Barta's bound for the XY model on a 16-site fragment of the body-centred cubic lattice

For 16 spins 1/2, H = Σ (SᵢˣSⱼˣ + SᵢʸSⱼʸ) over 30 bonds: 1–2, 1–4, 1–5, 2–7, 2–8, 3–7, 3–9, 4–7, 4–8, 4–9, 4–10, 5–8, 5–10, 6–9, 6–10, 7–11, 7–12, 7–13, 8–11, 8–13, 8–14, 9–12, 9–13, 9–15, 10–13, 10–14, 10–15, 12–16, 13–16, 15–16. Bound the lowest energy E with total Sᶻ = 0, and the step from E to the lowest energy with Sᶻ = 1.

Bounds are rounded outwards (lower ones down, upper ones up) unless marked “about”, and the stars' minima are rounded down. Errors and the step's range come from the printed bounds.

Rotating the sublattice {1,7,8,9,10,16} by π about z (Marshall) makes every exchange element −1/2, so E ≥ min Hψ/ψ for any ψ > 0 on the 12,870 configurations with 8 spins down. If a counts antiparallel bonds, ψ = 1 has Hψ/ψ = −0.5a. As a is at most 26 and averages 30×2×8×8/(16×15) = 16, −13 ≤ E ≤ −8.000.

Take ψ = tᵃ with t = 1.1. Exchanging an antiparallel bond's spins adds −½t^(the change in a) to the diagonal energy. The worst configuration at each a:
a | configurations | down spins of the worst | Hψ/ψ
26 | 12 | {2,4,5,6,11,12,13,15} | −½(8t⁻⁴ + 8t⁻⁵ + 2t⁻⁶ + 8t⁻⁷) ≥ −7.833
25 | 32 | {2…6,12,13,14} | −½(t⁻² + 9t⁻⁴ + 6t⁻⁵ + t⁻⁶ + 8t⁻⁷) ≥ −7.685
24 | 12 | {3,4,5,6,11,12,13,14} | −½(2t⁻² + 10t⁻⁴ + 4t⁻⁵ + 8t⁻⁷) ≥ −7.536
23 | 52 | {1,3,6,7,8,10,12,15} | −½(4 + 4t⁻¹ + 2t⁻² + 4t⁻³ + 3t⁻⁴ + t⁻⁵ + 2t⁻⁶ + 3t⁻⁷) ≥ −8.817
22 | 124 | {1,3,8,10,11,12,13,15} | −½(2 + 6t⁻¹ + 8t⁻² + 4t⁻³ + 2t⁻⁴) ≥ −9.219
21 | 280 | {1,3,6,8,10,11,12,13} | −½(t + 3 + 5t⁻¹ + 7t⁻² + 4t⁻³ + t⁻⁴) ≥ −9.060
20 | 488 | {1,2,9…14} | −½(6 + 10t⁻¹ + 4t⁻²) ≥ −9.199
19 | 752 | {2,4,5,9,10,11,12,15} | −½(2t³ + 3t² + 3 + 4t⁻¹ + 4t⁻² + 2t⁻³ + t⁻⁴) ≥ −9.210
18 | 1296 | {1,8,9,11…15} | −½(4t² + 8t + 6t⁻²) ≥ −9.300
17 | 1840 | {1,6,8,9,11,12,13,14} | −½(t³ + 4t² + 7t + 2 + 3t⁻²) ≥ −9.176
16 | 2402 | {2,5,6,8,9,11,12,15} | −½(4t³ + 4t² + 4t + 4) ≥ −9.282
15 | 2308 | {2,3,5,6,8,9,12,14} | −½(5t³ + 5t² + 3t + 2) ≥ −9.003
14 | 1592 | {2,4,6,7,8,9,12,13} | −½(t⁵ + 3t³ + 9t² + 1) ≥ −8.747
13 | 936 | {1,3,4,6,7,9,12,14} | −½(3t⁵ + t⁴ + 2t³ + 4t² + t + 2) ≥ −8.449
12 | 480 | {1,3,4,7,9,11,12,15} | −½(4t⁵ + 2t⁴ + 2t³ + 2t² + 2) ≥ −8.227
11 | 184 | {1,3,4,6,7,9,11,12} | −½(5t⁵ + 3t⁴ + t³ + t² + 1) ≥ −7.993
10 | 56 | {1,2,3,4,6,7,9,12} | −½(6t⁵ + 4t⁴) ≥ −7.760
9 | 16 | {1,2,4,5,7,8,11,12} | −½(5t⁵ + 2t⁴ + t³ + t²) ≥ −6.761
8 | 8 | {1…5,7,8,11} | −½(6t⁵ + 2t⁴) ≥ −6.296
So E ≥ −9.300. Raising t worsens the row a = 18, and lowering it a = 22. Numerically, those values of a hold 15% and 2.9% of the true state's weight.

For comparison, a star of d bonds with Sᶻ = m has its lowest level at −Δ/4 − ½√((d+1)²/4 + (Δ² − 1)m²) if |m| ≤ (d − 1)/2, where Δ = 0 is the zz coupling. Its polarized states, at Δd/4, lie higher. H is the sum of the stars of 3 and 6 bonds around {1,7,8,9,10,16}, with the minima −4/4 and −½√(3.5² − 1×0.5²), so E ≥ −2×1 − 4×1.733 = −8.932.

The eigenvector certifies −8.38319 ≤ E ≤ −8.38318. Barta's and Rayleigh's bounds, each optimized, with parameters counted after symmetry and errors relative to that upper end:
  tᵃ (1 parameter): −9.283 (11%) and −8.302 (0.97%)
  a factor per bond (9 parameters, 0.2 s): −8.958 (6.9%) and −8.338 (0.54%)
  + pairs at distance 2 (27 parameters, 0.5 s): −8.578 (2.3%) and −8.3793 (0.046%)
  + all pairs (33 parameters, 0.7 s): −8.523 (1.7%) and −8.3819 (0.015%)
Rayleigh's best t is about 1.103, and at its unrounded value Barta's bound is about −9.32.

With 7 spins down, such functions give [−8.434, −8.2719]. So by them alone the step lies between −8.434 + 8.3819 = −0.0521 and −8.2719 + 8.523 = 0.2511, which doesn't even show its sign. That sector's eigenvector certifies [−8.27387, −8.27386], and the two eigenvectors narrow the difference to [0.10931, 0.10933].